Laser alignment of 5-fluoropyrimidine at 50 GW/cm²

Treat 5-fluoropyrimidine (SMILES Fc1cncnc1) as a rigid rotor with polarizabilities 10.65, 9.75 and 5.22 Å³ along its principal axes of inertia a, b and c (B3LYP/def2-SVPD), in a linearly polarized, nonresonant laser. With no angular momentum about the polarization, a state is a function of the polarization's direction n = (x, y, z) in that frame. In GHz, with L = −i n×∇ on the unit sphere, rounded rotational constants, a coupling of 0.3163 per Å³·GW/cm² and an isotropic shift dropped,

H = 6.05 L_x² + 2.69 L_y² + 1.86 L_z² − 85.9x² − 71.6y².

Ignoring nuclear spin, bound the ground level E, the distance δ to the lowest level that is odd under n → −n, and the alignment ⟨x²⟩. All claims are about this model, not about experiment.

Bounds, including derived ones, are rounded outwards (lower ones down, upper ones up). Percentages come from the printed numbers.

Write X = x², Y = y² and Z = z², so that X + Y + Z = 1. Since ‖(iL_x − w·yz)ψ‖² ≥ 0, L_x² ≥ w(Z − Y) − w²YZ for any real w, and cyclically for the other axes. The choices w = (−2.1, 4.8, −2.63) give

6.05 L_x² ≥ −12.705(Z − Y) − 26.6805YZ,
2.69 L_y² ≥ 12.912(X − Z) − 61.9776ZX,
1.86 L_z² ≥ −4.8918(Y − X) − 12.865434XY,

so H ≥ U ≈ −68.096X − 63.787Y − 25.617Z − 26.681YZ − 61.978ZX − 12.865XY. A quadratic on a triangle is lowest at a corner, or at a stationary point of an edge or of the inside. The corners give −68.096, −63.787 and −25.617, and the stationary points −69.630 at (0.843, 0, 0.157), −69.519 at (0.667, 0.333, 0) and −69.698 at (0.757, 0.14, 0.103). Hence E ≥ −69.70, where the potential alone gives −85.9.

The table shows what each square is worth, with the other w's optimized again. If the w's add to zero, U is the local energy of the exponential of a quadratic form, as in Barta's method. Slack is the distance to the best upper bound below, −67.899244793, relative to the zero-point energy 18.0.

choice | bound | slack
all three free | −69.70 | 10%
sum zero: (−2.13, 4.8, −2.67) | −69.71 | 10%
without 6.05 L_x² | −72.16 | 24%
without 2.69 L_y² | −78.2 | 57%
without 1.86 L_z² | −72.58 | 26%

Here the third free parameter gains almost nothing over Barta's form.

From above, |x|³ has ⟨x²⟩ = 7/9 and energy 4.55·9/5 − 85.9·7/9 − 71.6/9, so E ≤ −66.57, too high by 7.4% of the zero-point energy. To converge, keep the spherical harmonics of one parity up to degree J (Ritz's upper bound), and among the rest replace the potential by −85.9. That lowers H and leaves only degree J + 2 coupled, while higher degrees lie above 1.86(J + 4)(J + 5) − 85.9.

J (even, odd) | E | odd level | δ | time
0, 1 | [−84, −52] | [−75, −61] | [−23, 23] | 10 ms
2, 3 | [−69.6, −66.2] | [−67.86, −67.21] | [−1.7, 2.4] | 10 ms
4, 5 | [−67.925, −67.837] | [−67.617, −67.605] | [0.22, 0.32] | 10 ms
6, 7 | [−67.8995, −67.8984] | [−67.614147, −67.614057] | [0.2842, 0.2855] | 20 ms
8, 9 | [−67.8992455, −67.8992400] | [−67.61413305, −67.61413271] | [0.285106, 0.285113] | 30 ms
10, 11 | [−67.899244811, −67.899244793] | [−67.614133014, −67.614133010] | [0.285111, 0.285112] | 40 ms

This passes the three squares at J = 2. Without the laser δ would be 4.55, so it is now 0.063 of that. E is concave in the coefficient 85.9 of −x², with slope −⟨x²⟩. It is at least −67.2382 at 85 and −68.565 at 86.8, and at most −67.8992 midway. So (−67.2382 + 67.8992)/0.9 ≤ ⟨x²⟩ ≤ (−67.8992 + 68.565)/0.9, and the a axis of 5-fluoropyrimidine has 0.7344 ≤ ⟨x²⟩ ≤ 0.7398. The last Ritz state has means (0.737, 0.167, 0.096) for (X, Y, Z), uncertified.

Gaps and ratios use the printed bounds unless stated. Intermediate decimals and uncertified values are each rounded from full precision.